Lowest level of a polyomino of 19 squares with free and attractive walls

· · A B · ·
· · C D E ·
· · F G · ·
H I J K L ·
M N O P Q R
· · · S · ·

In the union of these 19 unit squares, a particle has the energy ∫|∇ψ|² + ∮αψ², so that ∂ψ/∂n + αψ = 0 on the boundary. Here α = −2 along the bottom of QR and the right of L; and α = 0 (free, or Neumann) on every other wall. Bound the lowest eigenvalue λ, in the continuum. Also bound s = ∫ψ² over the walls with α = −2, for the normalized ground state.

Bounds are rounded outwards (lower ones down, upper ones up). Gaps and the bounds on s come from the printed numbers.

A constant ψ gives λ ≤ (−2×3)/19 = −6/19. Along a straight run of squares, the energy per unit probability is at least the lowest level of an interval with the same length and end coefficients.

direction | runs | length | α at the ends | level ≥
along x | AB, FG | 2 | 0, 0 | 0
along x | CDE | 3 | 0, 0 | 0
along x | HIJKL | 5 | −2, 0 | −4.001
along x | MNOPQR | 6 | 0, 0 | 0
along x | S | 1 | 0, 0 | 0
along y | ACFJO | 5 | 0, 0 | 0
along y | BDGKPS | 6 | 0, 0 | 0
along y | E | 1 | 0, 0 | 0
along y | HM, IN | 2 | 0, 0 | 0
along y | LQ | 2 | −2, 0 | −4.006
along y | R | 1 | −2, 0 | −4.266

No square's two runs are cheaper than L's, so slicing gives λ ≥ −8.007.

From above, try a piecewise bilinear ψ with these corner values:

 ·  ·  0  0  0  ·  ·
 ·  ·  0  0  0  0  ·
 ·  ·  0  0  0  0  ·
 0  0  0  0  0  4  ·
 0  0  0  0  1  3  3
 0  0  0  0  2 12 16
 ·  ·  ·  1  0  ·  ·

Summed over A to S, ∫|∇ψ|² = (0 + 0 + 0 + 0 + 0 + 0 + 0 + 0 + 0 + 0 + 4 + 58 + 0 + 0 + 0 + 16 + 430 + 766 + 12)/6 = 643/3 and ∫ψ² = (0 + 0 + 0 + 0 + 0 + 0 + 0 + 0 + 0 + 0 + 4 + 172 + 0 + 0 + 0 + 28 + 928 + 2980 + 24)/36 = 1034/9. The integral of ψ² is 267 where α = −2. So λ ≤ −2877/1034 ≤ −2.782.

Hersch's method gives each shared edge its own number p, and adds p∫ψ² over that edge to the energy on one side and −p∫ψ² on the other, which changes nothing in total. Each square then separates into intervals with these Robin coefficients at their ends (α at walls), and λ is at least the lowest square's level. The table gives each interval's two coefficients and its ground state, with rounded constants and coordinates measured within the square, and adds up the exact levels, each rounded down.

square | x ends: ground state | y ends: ground state | level ≥
A | (0, 0.17): cos(0.401x) | (−1.93, 0): cosh(2.00(1−y)) | 0.160 − 4.008 = −3.848
B | (−0.17, 0): cosh(0.424(1−x)) | (−1.83, 0): cosh(1.91(1−y)) | −0.181 − 3.655 = −3.836
C | (0, −0.59): cosh(0.852x) | (−1.77, 1.93): sinh(1.77(1−y) + 1.6) | −0.727 − 3.117 = −3.844
D | (0.59, 1.88): cos(1.36x − 0.41) | (−2.38, 1.83): cosh(2.39(1−y) + 1.0) | 1.839 − 5.690 = −3.851
E | (−1.88, 0): cosh(1.96(1−x)) | (0, 0): 1 | −3.829
F | (0, −1.44): cosh(1.57x) | (−1.22, 1.77): sinh(1.17(1−y) + 0.80) | −2.466 − 1.378 = −3.844
G | (1.44, 0): cos(0.975(1−x)) | (−2.19, 2.38): sinh(2.19(1−y) + 1.6) | 0.951 − 4.786 = −3.835
H | (0, −1.84): cosh(1.92x) | (−0.13, 0): cosh(0.369(1−y)) | −3.690 − 0.136 = −3.826
I | (1.84, −1.86): cosh(1.86x + 2.6) | (−0.32, 0): cosh(0.598(1−y)) | −3.462 − 0.358 = −3.820
J | (1.86, −2.12): cosh(2.12x + 1.4) | (−0.13, 1.22): cos(0.821y + 0.16) | −4.512 + 0.674 = −3.838
K | (2.12, −1.48): sinh(1.45x + 0.84) | (−1.36, 2.19): sinh(1.31(1−y) + 0.69) | −2.102 − 1.720 = −3.822
L | (1.48, −2): cosh(2.01x + 0.94) | (0.21, 0): cos(0.443(1−y)) | −4.044 + 0.196 = −3.848
M | (0, −1.92): cosh(1.99x) | (0, 0.13): cos(0.353y) | −3.971 + 0.124 = −3.847
N | (1.92, −2.03): cosh(2.03x + 1.8) | (0, 0.32): cos(0.537y) | −4.129 + 0.288 = −3.841
O | (2.03, −1.99): sinh(1.99x + 2.3) | (0, 0.13): cos(0.353y) | −3.958 + 0.124 = −3.834
P | (1.99, −2.51): cosh(2.51x + 1.1) | (1.88, 1.36): cos(1.58y − 0.87) | −6.320 + 2.501 = −3.819
Q | (2.51, −0.49): sin(0.683x + 0.27) | (−2, −0.21): cosh(2.08(1−y) − 0.10) | 0.466 − 4.320 = −3.854
R | (0.49, 0): cos(0.648(1−x)) | (−2, 0): cosh(2.07(1−y)) | 0.419 − 4.266 = −3.847
S | (0, 0): 1 | (0, −1.88): cosh(1.96y) | −3.829

Hence λ ≥ −3.854, set by Q. Subdividing tightens this. Each row below uses the optimal p on its grid for the lower bound, and Rayleigh–Ritz with piecewise biquadratic functions for the upper one. Graded parts grow as 1:3:5:… from both ends.

parts per side | numbers p | functions | lower | upper | gap/(−upper) | time
1 | 25 | 103 | −3.848 | −3.735 | 3.0% | 10 ms
2 equal | 126 | 357 | −3.827 | −3.791 | 0.95% | 20 ms
4 graded | 556 | 1321 | −3.8097 | −3.8007 | 0.24% | 70 ms
8 graded | 2328 | 5073 | −3.8048 | −3.8026 | 0.058% | 0.3 s
16 graded | 9520 | 19873 | −3.80339 | −3.80283 | 0.015% | 1.4 s

If α = −2 is changed to β, the old ground state shows that the new level is at most −3.80283 + (β + 2)s.

β | lower | upper | hence
−3 | −8.5772 | −8.5759 | s ≤ 4.78
−2.2 | −4.5869 | −4.5858 | s ≤ 3.93
−1.8 | −3.1031 | −3.1022 | s ≥ 3.49
−1 | −1.0445 | −1.0439 | s ≥ 2.75

The best biquadratic trial state has s = 3.71, with 93.6% along the bottom of QR and 6.4% along the right of L.